Ground state of a quantum graph with one independent loop and six Dirichlet ends

The wires are AB, AD, BE, DG, EH, BO, DO, EO of length 1; AC, CF, GH, CO, GO, HO of length 2. On each, the Hamiltonian is −d²/dx². At an end marked O, ψ = 0. At the vertices A to H, ψ is continuous and its outgoing slopes add up to zero. Bound the lowest level λ₁.

Bounds are rounded outwards (lower ones down, upper ones up), and the tabulated energies are rounded up. Gaps come from the printed bounds.

The total length is 20, and cutting CF would isolate a part from O, so rearrangement onto an interval with one free end gives λ₁ ≥ π²/1600 ≥ 0.00616.

The torsion function w solves −w″ = 1. Its vertex values, named after the vertices, obey Σ(own − neighbour's)/ℓ = Σℓ/2, summed over a vertex's wires, of lengths ℓ:

5A − 2B − C − 2D = 4
−2A + 6B − 2E = 3
−A + 3C − F = 6
−2A + 6D − 2G = 3
−2B + 6E − 2H = 3
−C + F = 2
−2D + 4G − H = 5
−2E − G + 4H = 5

So (A, B, C, D, E, F, G, H) = (36, 23, 50, 26, 21, 66, 30, 28)/8.

wire | ℓ | w, with x from the first end | maximum | ∫w | ∫w²
AB | 1 | 9/2 − 9x/8 − x²/2 | 9/2 at A | 181/48 | 14.44
AC | 2 | 9/2 + 15x/8 − x²/2 | 6.258 at x = 15/8 | 137/12 | 65.73
AD | 1 | 9/2 − 3x/4 − x²/2 | 9/2 at A | 95/24 | 15.80
BE | 1 | 23/8 + x/4 − x²/2 | 93/32 at x = 1/4 | 17/6 | 8.03
CF | 2 | 25/4 + 2x − x²/2 | 33/4 at F | 91/6 | 115.73
DG | 1 | 13/4 + x − x²/2 | 15/4 at G | 43/12 | 12.86
EH | 1 | 21/8 + 11x/8 − x²/2 | 7/2 at H | 151/48 | 9.96
GH | 2 | 15/4 + 7x/8 − x²/2 | 4.133 at x = 7/8 | 95/12 | 31.39
BO | 1 | 23/8 − 19x/8 − x²/2 | 23/8 at B | 73/48 | 3.00
CO | 2 | 25/4 − 17x/8 − x²/2 | 25/4 at C | 83/12 | 30.48
DO | 1 | 13/4 − 11x/4 − x²/2 | 13/4 at D | 41/24 | 3.80
EO | 1 | 21/8 − 17x/8 − x²/2 | 21/8 at E | 67/48 | 2.52
GO | 2 | 15/4 − 7x/8 − x²/2 | 15/4 at G | 53/12 | 12.14
HO | 2 | 7/2 − 3x/4 − x²/2 | 7/2 at H | 25/6 | 10.77

For a positive function, the least value of −w″/w is a lower bound (Barta), so λ₁ ≥ 1/max w ≥ 0.1212. As a trial state, w gives λ₁ ≤ ∫w/∫w² ≈ 71.92/336.7, at most 0.2137.

Grounding one more vertex (ψ = 0 there) gives a lowest level of at most λ₂. The new torsion function peaks at 6 for A, 7.453 for B, 3.758 for C, 7.360 for D, 7.914 for E, 3.949 for F, 7.795 for G and 7.983 for H. With C grounded it has A = 1058/399, B = 571/266, D = 283/114, E = 913/399, F = 2, G = 1315/399, H = 428/133 and peaks on GH, so Barta gives λ₂ ≥ 0.266.

With more digits, the energy of w is 71.9167/336.651 ≈ 0.213624, and its variance is 20/336.651 − 0.213624² ≈ 0.01377. Temple's bound is 0.213624 − 0.01377/(0.266 − 0.213624), which leaves nothing. Each further step solves −v″ = w and replaces w by v. The table gives its energy and variance, and Temple's bound both with λ₂ ≥ 0.266 and with λ₂ ≥ 0.382, which an exact count of levels proves.

step | upper | variance | lower, with 0.266 | with 0.382 | smaller gap/upper | time so far
1 | 0.2137 | 0.01377 | no bound | 0.1318 | 38% | <1 ms
2 | 0.18871 | 0.001534 | 0.1688 | 0.1807 | 4.2% | 2 ms
3 | 0.18274 | 0.000356 | 0.1784 | 0.1809 | 1.0% | 4 ms
4 | 0.18137 | 8.04×10⁻⁵ | 0.18041 | 0.18096 | 0.23% | 7 ms

With the bound on λ₂ at 2.11 times the last energy, this converges slowly. On a wire of length ℓ, a solution of energy k² is fixed by its end values, which allows an exact count. The number of levels below k² is Σ⌊kℓ/π⌋ plus the number of negative Gaussian pivots of the vertex matrix with diagonal Σ cot kℓ and off-diagonals −1/sin kℓ.

Here every kℓ is below π, so only the pivots count.

k | pivots, A to H | count
0.4253 | 5.29, 5.51, 2.23, 5.05, 5.46, 0.038, 1.52, 0.054 | 0
0.4254 | 5.29, 5.51, 2.23, 5.05, 5.46, 0.038, 1.50, −0.0010 | 1

The count alone gives 0.180880 ≤ λ₁ ≤ 0.180966. The iteration's best lower bound is sharper, so in all 0.18096 ≤ λ₁ ≤ 0.180966.